Quantum bond vibrations in the dianion of heptafulvene, C₈H₈²⁻

In a Su–Schrieffer–Heeger model without Coulomb terms, 10 π electrons in all, each of spin ½, move on 8 carbon atoms, bonded along 1–2–3–4–5–6–7–8–2. The one-electron matrix h has −t on each of the 8 bonds, and each t is the coordinate of its own untruncated oscillator, with the potential (t − 1)²/κ and the quantum ω. In units of an unstrained bond's hopping, κ = 0.4 and ω = 0.1. Enclose the ground energy E, counted from the free oscillators' zero-point energy.

Bounds are rounded outwards (lower ones down, upper ones up), and both terms of a bond's energy are rounded so as to lower it. The tables' gaps come from the printed numbers.

At t = 1, det(x + h) = (x³ + x² − 2x − 1)(x⁵ − x⁴ − 5x³ + 4x² + 4x − 1). The occupied Hückel levels are −2.091, −1.443, −1.247, −0.216, 0.445, which give −9.104. A Lewis structure that doubles 1–2, 3–4, 5–6, at t = 1.4, gives E ≤ −3·2.4 = −7.2.

At any geometry the electrons' energy is at least −tr|X| + 2μ, with X = h − μ, and tr|X| ≤ tr(A + XA⁻¹X)/2 for every matrix A > 0. That is quadratic in the t's, so H lies above a set of softened harmonic oscillators. For μ = 0 and a diagonal A, each atom adds −A/2. A bond gains −ct², with c the mean of 1/A on its two atoms, and its ground energy is −c/(1 − κc) + (ω/2)(√(1 − κc) − 1).
A = 1.8, as in McClelland's bound, gives E ≥ −8·0.9 − 8(0.7143 + 0.006) = −12.9624. Better, take A = 1.3 on the one atom with one bond, 1.8 on the six atoms with two bonds and 2.2 on the one atom with three bonds:
one bond of type 1–3: c = 175/286, 1 − κc = 108/143, energy −0.8102 − 0.0066
five bonds of type 2–2: c = 5/9, 1 − κc = 7/9, energy −0.7143 − 0.006
two bonds of type 2–3: c = 50/99, 1 − κc = 79/99, energy −0.633 − 0.0054
So E ≥ −(1·1.3 + 6·1.8 + 1·2.2)/2 − 1·0.8168 − 5·0.7203 − 2·0.6384 = −12.8451.

From above, relaxing the bonds to t = 1 + κp, with p the bond order, moves the levels to −2.55, −1.77, −1.56, −0.25, 0.48, at an elastic cost of 1.112. From the unrounded levels, that determinant gives E ≤ −10.209, and mixing in states with one phonon and one electron–hole pair gives E ≤ −10.235 (10 ms). The unrounded levels' HOMO–LUMO gap goes from 0.331 to 0.558. The tables give upper minus lower bound relative to the upper bound's gain over Hückel, here 1.131. The choice A = |X|, with μ at the Fermi level, makes the inequality exact at one geometry. At the relaxed one its diagonal is 1.24, 2.02, 1.53, 1.65, 1.61, 1.61, 1.65, 1.53. The first two rows are worked above, and each later bound is a separate certificate with a full matrix A.
A | E ≥ | gap
a number | −12.9624 | 241%
by number of bonds | −12.8451 | 231%
|X| with every t ≈ 1.23 | no bound: the oscillators are unstable | undefined
|X| at the relaxed geometry | −10.337 | 9.0%
optimized (10 ms) | −10.329 | 8.3%

At the relaxed geometry the comparison potential touches the true one and is convex, so for classical nuclei that geometry is the global minimum (to 10⁻⁶ in energy). The optimized A leaves frequencies of 0.56, 0.58, 0.68, 0.69, 0.73, 0.80, 0.84, 0.88 times ω. Against the determinant it loses 0.120, 5.3% of that in the potential's minimum and 94.7% in zero-point energy, while the phonon admixture gains 0.026. Uncertified:
bonds | Hückel p | relaxed t | mean t in the lower bound
1–2 | 0.76 | 1.31 | 1.30
2–3, 2–8 | 0.45 | 1.17 | 1.18
3–4, 7–8 | 0.52 | 1.21 | 1.21
4–5, 6–7 | 0.73 | 1.30 | 1.28
5–6 | 0.39 | 1.14 | 1.16

one change | range of relaxed t | E ≥, relaxed A | E ≥, optimized A | E ≤ | gap
ω = 0.03 | as above | −10.248 | −10.247 | −10.217 | 2.7%
ω = 0.3 | as above | −10.591 | −10.537 | −10.276 | 22%
ω = 0.5 | as above | −10.845 | −10.722 | −10.307 | 34%
ω = 1 | as above | −11.480 | −11.124 | −10.366 | 60%
κ = 0.1 | 1.04 to 1.08 | −9.416 | −9.416 | −9.387 | 10%
κ = 0.2 | 1.07 to 1.15 | −9.725 | −9.722 | −9.669 | 9.4%
κ = 0.3 | 1.11 to 1.23 | −10.031 | −10.026 | −9.952 | 8.7%
κ = 1.2 | 1.35 to 1.96 | unstable | −12.766 | −12.508 | 7.6%
κ = 1.5 | 1.41 to 2.21 | unstable | −13.712 | −13.366 | 8.1%